Zero-range trimers of two identical ⁴¹K bosons and one ³⁹K atom

Two identical ⁴¹K bosons and one ³⁹K atom are at rest in the continuum, with orbital angular momentum L = 0. Units are such that ħ²/2m = 39/41 and 1. The ⁴¹K–³⁹K and ⁴¹K–⁴¹K pairs have zero-range s-wave forces, which act only while the third particle's wave number q is below Λ = 1. The scattering length is a₁ = −50, −100, −3000, ∞, 5000, 100 or 10 for the first, with a₂ = ∞. Enclose the trimers' energies E = −B.

Bounds and ranges are rounded outwards (lower ends down, upper ends up), with λ and each entry of Schur's maximum rounded up. Percentage excesses and successive ratios come from the printed bounds.

Counting levels. Below the dimer threshold, the number of levels under −B equals the number of eigenvalues above 1 of the Skorniakov–Ter-Martirosian kernel K(q, q′) on 0 < q < Λ (Birman–Schwinger). With k = ħ²/2m, a pair ij and its spectator l have kinetic energy κp² + νq², where κ = kᵢ + kⱼ and ν = kₗ + kᵢkⱼ/κ, and d(q) is the pair's inverse scattering amplitude. Passing a particle k from a pair κ to a pair κ′ contributes w/(π sin φ) times the Legendre function Q₀(z) = artanh(1/z), where sin φ = k/√(κκ′) and w counts the exchanges:
⁴¹K–³⁹K has κ = 80/41 and ν ≈ 1.439, so d₁(q) = √(0.7373q² + (41/80)B) − 1/a₁;
⁴¹K–⁴¹K has κ = 78/41 and ν = 121/82, so d₂(q) = √((121/156)q² + (41/78)B) − 1/a₂;
w = 1 and sin φ ≈ 0.5125 give K₁₁ ≈ 0.6211 Q₀[((80/41)q² + (80/41)q′² + B)/(2qq′)]/√(d₁(q) d₁(q′));
w = √2 and sin φ ≈ 0.4937 give K₁₂ ≈ 0.9118 Q₀[((78/41)q² + (80/41)q′² + B)/((78/41)qq′)]/√(d₁(q) d₂(q′)).
K is symmetric, and its other blocks vanish. These decimals are rounded, and everything is calculated from the unrounded κ, ν and sin φ.

Scale invariance. At B = 1/a = 0 and without the cut-off, each block multiplies q^(is − 1/2) by 2w sinh(φs)/[s sin 2φ cosh(πs/2)], with q measured in units of √κ. At s = 0 these form the matrix [1.2227, 1.7008; 1.7008, 0], whose top eigenvalue is at most λ = 2.419. It falls to 1 at s₀ ∈ [1.00636, 1.00637], so when every a is infinite there is an Efimov tower, with energy ratios tending to exp(2π/s₀) ≈ 514.6. Since Q₀ is positive and falls as B grows, Schur's test rules out levels below −B if d(q) ≥ λq√(ν/κ) for all q < Λ. Take a₁ = ∞. The worst q is Λ, so B ≤ max of κ(λΛ√(ν/κ) + 1/a)² − νΛ², that is of 6.99 and 7.16.

Sharper tests. A trace of K² or K⁴ below 1 also excludes levels. For two-sided bounds, K is interpolated at n Gauss points on each of about 5 panels (more at shallower depths). Analyticity bounds the error in the Hilbert–Schmidt norm by a δ ∝ 3⁻ⁿ, and no eigenvalue moves by more. For the lowest level:
test | B ≥ | B ≤ | its excess over the best lower bound | time
Schur's test | – | 7.16 | 11583% | <0.01 s
tr K² < 1 | – | 0.0995 | 62% | 0.05 s
tr K⁴ < 1 | – | 0.0654 | 6.7% | 0.05 s
n = 7, δ ≈ 0.080 | 0.038 | 0.095 | 55% | 0.06 s
n = 10, δ ≈ 0.0030 | 0.0602 | 0.0624 | 1.8% | 0.09 s
n = 14, δ ≈ 3.7×10⁻⁵ | 0.061273 | 0.061300 | 0.022% | 0.1 s
n = 19, δ ≈ 1.5×10⁻⁷ | 0.06128629 | 0.06128654 | 0.00041% | 0.1 s
At that level K's largest eigenvalues in size are about 1.000, −0.494, 0.200, −0.098 and 0.039; all but the 1 are slack in the traces. The leading eigenvector is 67% ⁴¹K–³⁹K and 33% ⁴¹K–⁴¹K. As the depth below threshold shrinks, the three highest eigenvalues rise (uncertified; the trace runs over all, unrounded):
depth | first | second | third | tr K²
6 | 0.0535 | 0.00027 | 1.7×10⁻⁶ | 0.003564
0.6 | 0.4189 | 0.0270 | 0.00193 | 0.2193
0.06 | 1.005 | 0.2019 | 0.0399 | 1.309
0.006 | 1.443 | 0.4963 | 0.1573 | 2.931
0.0006 | 1.723 | 0.8027 | 0.3340 | 4.664
6×10⁻⁶ | 2.026 | 1.298 | 0.7368 | 8.167
6×10⁻⁸ | 2.170 | 1.626 | 1.096 | 11.67

The spectrum, with n = 19 (14 for the last column) and up to five levels. Depths are measured from the threshold.
a₁ | threshold B | depths of the levels | any other is shallower than
−50 | 0 | [0.05237, 0.05238] | 1×10⁻⁹
−100 | 0 | [0.05673, 0.05674]; [1.228×10⁻⁸, 1.246×10⁻⁸] | 1×10⁻⁹
−3000 | 0 | [0.06113, 0.06114]; [0.0001096, 0.0001097]; [2.132×10⁻⁸, 2.133×10⁻⁸] | 1×10⁻⁹
∞ | 0 | [0.061286, 0.061287]; [0.00011663, 0.00011665]; [2.2662×10⁻⁷, 2.2664×10⁻⁷] | 1×10⁻⁹
5000 | 7.805×10⁻⁸ | [0.06137, 0.06138]; [0.0001208, 0.0001209]; [3.797×10⁻⁷, 3.798×10⁻⁷] | 1×10⁻⁹
100 | 0.0001951 | [0.06583, 0.06584]; [0.0002465, 0.0002466] | 2×10⁻⁸
10 | 0.01951 | [0.09829, 0.09830] | 2×10⁻⁶
At a = ∞ successive ratios lie in [525.3, 525.5] and [514.6, 514.8], against the limit of about 514.6.